Ground-state phase diagram of the 3-state Potts model on the rectangular lattice

The infinite rectangular lattice consists of the integer points (x, y), with metric R² = x² + 2y². Each site has one of 3 colours s, and H = Σ J δ(sᵢ, sⱼ), counting each pair once, with couplings labelled by symmetry class.

class | R² | example | pairs per site
1 | 1 | (0,0) to (1,0) | 1
2 | 2 | (0,0) to (0,1) | 1
7 | 9 | (0,0) to (1,2) | 2

Bound the ground-state energy per site, E₀, for all real J₁, J₂ and J₇.

With spatial averages P = ⟨δ(sᵢ, sⱼ)⟩, the energy per site is E = J₁P₁ + J₂P₂ + 2J₇P₇. An inequality that holds in every state of a small cluster can be averaged over all the cluster's symmetry images. That makes it a linear constraint on these moments in any configuration, periodic or not. Below, a, b, c, … are the values on a cluster's sites, in order, and brackets give the classes of their pairs.

On the 4-site cluster a (1,0), b (0,0), c (0,1), d (0,2) [ab in class 1; bc, cd in 2; da in 7], one of a = b, b = c, c = d, d ≠ a must fail. Their failure rates obey (1 − P₁) + 2(1 − P₂) + (P₇) ≥ 1, or L₁ = 2 − P₁ − 2P₂ + P₇ ≥ 0.
On the parallelogram a (1,0), b (1,1), c (0,−1), d (0,0) [da in 1; ab, cd in 2; bc in 7], one of a = b, b = c, c = d, d ≠ a must fail. Their failure rates obey 2(1 − P₂) + (1 − P₇) + (P₁) ≥ 1, or L₂ = 2 + P₁ − 2P₂ − P₇ ≥ 0.
On (0,0), (0,1), (1,2) [ab in 2; bc in a further class 3, with R² = 3; ac in 7], weights 1, 1, −1 give ⟨Σ N²⟩ = 3 + 2P₂ − 2P₇ − 2P₃ ≥ 1, or 1 + P₂ − P₇ − P₃ ≥ 0. Here N is the total weight of the sites of one colour, and 3 integers with a given sum have the least Σ N² when as equal as possible. On the rectangle a (0,0), b (1,0), c (0,1), d (1,1) [ab, cd in 1; ac, bd in 2; ad, bc in 3], unit weights give ⟨Σ N²⟩ = 4 + 4P₁ + 4P₂ + 4P₃ ≥ 4+1+1, or −1 + 2P₁ + 2P₂ + 2P₃ ≥ 0. Adding these two with weights 2 and 1 cancels P₃ and leaves L₃ = 1 + 2P₁ + 4P₂ − 2P₇ ≥ 0.

These, with the obvious P₁ ≥ 0, 1 − P₁ ≥ 0, P₂ ≥ 0, P₇ ≥ 0 and 1 − P₇ ≥ 0, enclose a polytope with 10 vertices. As E is linear, its least value at a vertex bounds E₀ from below.

vertex | k with Lₖ = 0 | P₁ | P₂ | P₇ | E
I | 1, 2 | 1 | 1 | 1 | J₁ + J₂ + 2J₇
II | – | 1 | 0 | 1 | J₁ + 2J₇
III | 1, 2 | 0 | 1 | 0 | J₂
IV | – | 0 | 0 | 0 | 0
V | – | 1 | 0 | 0 | J₁
VI | 3 | 0 | 0 | 1/2 | J₇
VII | 1 | 1 | 1/2 | 0 | (2J₁ + J₂)/2
VIII | 3 | 1/2 | 0 | 1 | (J₁ + 4J₇)/2
IX | 2 | 0 | 1/2 | 1 | (J₂ + 4J₇)/2
X | 3 | 0 | 1/4 | 1 | (J₂ + 8J₇)/4

Periodic structures realize these:
I: colour 1 everywhere.
II: colour 1 where y ≡ 0 mod 2; otherwise colour 2 (2-site cell).
III: colour 1 where x ≡ 0 mod 2; otherwise colour 2 (2-site cell).
IV: colour 1 where x + y ≡ 0 mod 2; otherwise colour 2 (2-site cell).
V: colour 1 where y ≡ 0 mod 3; colour 2 for 1; otherwise colour 3 (3-site cell).
VI: colour 1 where x − y ≡ 0 mod 3; colour 2 for 2; otherwise colour 3 (3-site cell).
VII: colour 1 where y ≡ 0, 1 mod 4; otherwise colour 2 (4-site cell).
VIII: colour 1 where 2x + y ≡ 0 mod 4; colour 2 for 2; otherwise colour 3 (4-site cell).
IX: colour 1 where 2x + y ≡ 0, 1 mod 4; otherwise colour 2 (4-site cell).
X: colour 1 where 2x + y ≡ 0 mod 4; colour 2 for 1; otherwise colour 3 (4-site cell).

As all 10 are realized, the bound is always exact. A realized vertex is a ground state wherever no adjacent vertex (in brackets) is lower, for example:
IV: J₂ ≥ 0 (III), J₁ ≥ 0 (V), J₇ ≥ 0 (VI).
V: J₇ ≥ 0 (II), J₁ ≤ 0 (IV), J₂ ≥ 0 (VII).
VI: J₇ ≤ 0 (IV), J₁ + 2J₇ ≥ 0 (VIII), J₂ + 4J₇ ≥ 0 (X).
VII: J₂ + 4J₇ ≥ 0 (I), J₂ ≥ 2J₁ (III), J₂ ≤ 0 (V).
VIII: J₁ ≥ 0 (II), J₁ + 2J₇ ≤ 0 (VI), J₂ ≥ 2J₁ (X).
IX: 2J₁ + J₂ ≥ 0 (I), J₂ ≥ 4J₇ (III), J₂ ≤ 0 (X).
X: J₂ + 4J₇ ≤ 0 (VI), 2J₁ ≥ J₂ (VIII), J₂ ≥ 0 (IX).

The last table starts from the box in which each moment has its own range, and admits the Lₖ by cluster size. It counts the region's vertices and those that a structure realizes. The searches whose results were kept took 0.03 s, with candidate clusters and inequalities already listed.

inequalities | vertices | realized | relative volume
none | 8 | 5 | 1.22
up to 4 sites | 10 | 10 | 1.00